Classical Heisenberg spins on the chain of face-sharing octahedra, with J₁, J₁′ and J₂

The infinite chain of face-sharing octahedra has sites (0,1,0), (1,2,0), (1,0,1), (0,2,1), (0,0,2), (1,1,2), repeated with period (2,0,0), with metric R² = 2x² + y² + yz + z². Each site has a classical unit vector S in three dimensions, and H = Σ J Sᵢ·Sⱼ, counting each pair once, with couplings labelled by symmetry class.

class | R² | example | pairs per site
1 | 3 | (0,1,0) to (1,0,1) | 2
1′ | 3 | (0,1,0) to (0,0,2) | 1
2 | 6 | (1,2,0) to (0,0,2) | 1

Bound the ground-state energy per site, E₀, for (J₁, J₁′, J₂) = (12, 4, 5), (−10, 5, 1), (4, 3, 2) and (−2, 1, 1).

The Luttinger–Tisza method relaxes |S| = 1 on every site to ⟨|S|²⟩ = 1 on average. The energy is then a quadratic form in Fourier modes, so E₀ ≥ min λ(k), where λ is the lowest eigenvalue of Λ = ½ Σ J e^(ik·r), summed over the separations r from one sublattice to another. Here k·r = ux, and the sublattices are those of (0,1,0), (1,0,1), (0,0,2), (1,2,0), (0,2,1) and (1,1,2). The nonzero upper entries are
Λ₁₂ = Λ₁₄ = Λ₂₃ = Λ₃₆ = Λ₄₅ = Λ₅₆ = J₁ cos u
Λ₁₃ = Λ₁₅ = Λ₂₄ = Λ₂₆ = Λ₃₅ = Λ₄₆ = (1/2)J₁′
Λ₁₆ = Λ₂₅ = Λ₃₄ = J₂ cos u

Symmetric points of the zone, with some exact eigenvalues, are:
k₁ = 0°: J₁′ − 2J₁ − J₂, (2J₁ − J₁′ − 2J₂)/2 (×2), (2J₂ − 2J₁ − J₁′)/2 (×2), 2J₁ + J₁′ + J₂
k₂ = 90°: −J₁′/2 (×4), J₁′ (×2)

For (12, 4, 5), in terms of each class's mean C = ⟨Sᵢ·Sⱼ⟩, the energy per site is E = 24C₁ + 4C₁′ + 5C₂ ≥ −33. A squared sum of the spins a, b, c, … of a cluster is never negative, and averaging it over the cluster's symmetry images constrains these means. Brackets give the classes of its pairs.
On the equilateral triangle a (0,1,0), b (1,0,1), c (0,0,2) [ab, bc in class 1; ac in 1′], ⟨|a + 2b + c|²⟩ = 6 + 8C₁ + 2C₁′, so L₁ = 3 + 4C₁ + C₁′ ≥ 0. So E + 25 = 4L₁ + 8(1 + C₁) + 5(1 + C₂) ≥ 0.
In floating point, λ = −25, −2 at the symmetric points. The least found is −25, at k₁.
Collinear spins at azimuth k·r + φ on the site at r (one φ for each sublattice), with k = 0°, φ = (0°, 180°, 0°, 180°, 0°, 180°), all at polar angle 90° (as whenever none is given), have C = (−1, 1, −1) and E = −25. So E₀ = −25. Relative to the size of the upper bound, the gaps were 32% (bonds) and 0 (squares). The lower bound used only ⟨|S|²⟩ = 1, so it holds for every mode. The uniform mode has eigenvalue 33, so at magnetization M, E ≥ −25 + 58M², and a field h ≥ 116, which adds −hM, saturates the spins.

For (−10, 5, 1), E = −20C₁ + 5C₁′ + C₂ ≥ −26.
On the square a (0,1,0), b (1,2,0), c (0,0,2), d (1,1,2) [ab, cd in 1; ac, bd in 1′; ad, bc in 2], ⟨|b + c − a − d|²⟩ = 4 − 4C₁ − 4C₁′ + 4C₂, so L₂ = 1 − C₁ − C₁′ + C₂ ≥ 0.
On the tetrahedron a (0,1,0), b (1,2,0), c (1,0,1), d (0,0,2) [ab, ac, cd in 1; ad, bc in 1′; bd in 2], ⟨|2a − b − 2c + d|²⟩ = 10 − 16C₁ + 8C₁′ − 2C₂, so L₃ = 5 − 8C₁ + 4C₁′ − C₂ ≥ 0. So E + 14 = 3L₂ + 2L₃ + (1 − C₁) ≥ 0.
Here λ = −14, −5/2 at the symmetric points. The least found is −14, at k₁.
Collinear spins with k = 0°, φ = (0°, 0°, 0°, 0°, 0°, 0°) have C = (1, 1, 1) and E = −14. So E₀ = −14. The gaps were 86% (bonds) and 0 (squares).

For (4, 3, 2), E = 8C₁ + 3C₁′ + 2C₂ ≥ −13.
On the sites of L₂, ⟨|a + b + c + d|²⟩ = 4 + 4C₁ + 4C₁′ + 4C₂, so L₄ = 1 + C₁ + C₁′ + C₂ ≥ 0. So E + 7 = L₁ + 2L₄ + 2(1 + C₁) ≥ 0.
Here λ = −7, −3/2 at the symmetric points. The least found is −7, at k₁.
Collinear spins with k = 0°, φ = (0°, 180°, 0°, 180°, 0°, 180°) have C = (−1, 1, −1) and E = −7. So E₀ = −7. The gaps were 86% (bonds) and 0 (squares).

For (−2, 1, 1), E = −4C₁ + C₁′ + C₂ ≥ −6. Better, E + 7/2 = (2/3)L₂ + (5/12)L₃ + (3/4)(1 + C₂) ≥ 0.
Here λ = −7/2, −1/2 at the symmetric points. The least found is −7/2, at k₁.
Coplanar spins with k = 0°, φ = (0°, −60°, −120°, 60°, 120°, 180°) have C = (1/2, −1/2, −1) and E = −7/2. So E₀ = −7/2. The gaps were 71% (bonds) and 0 (squares).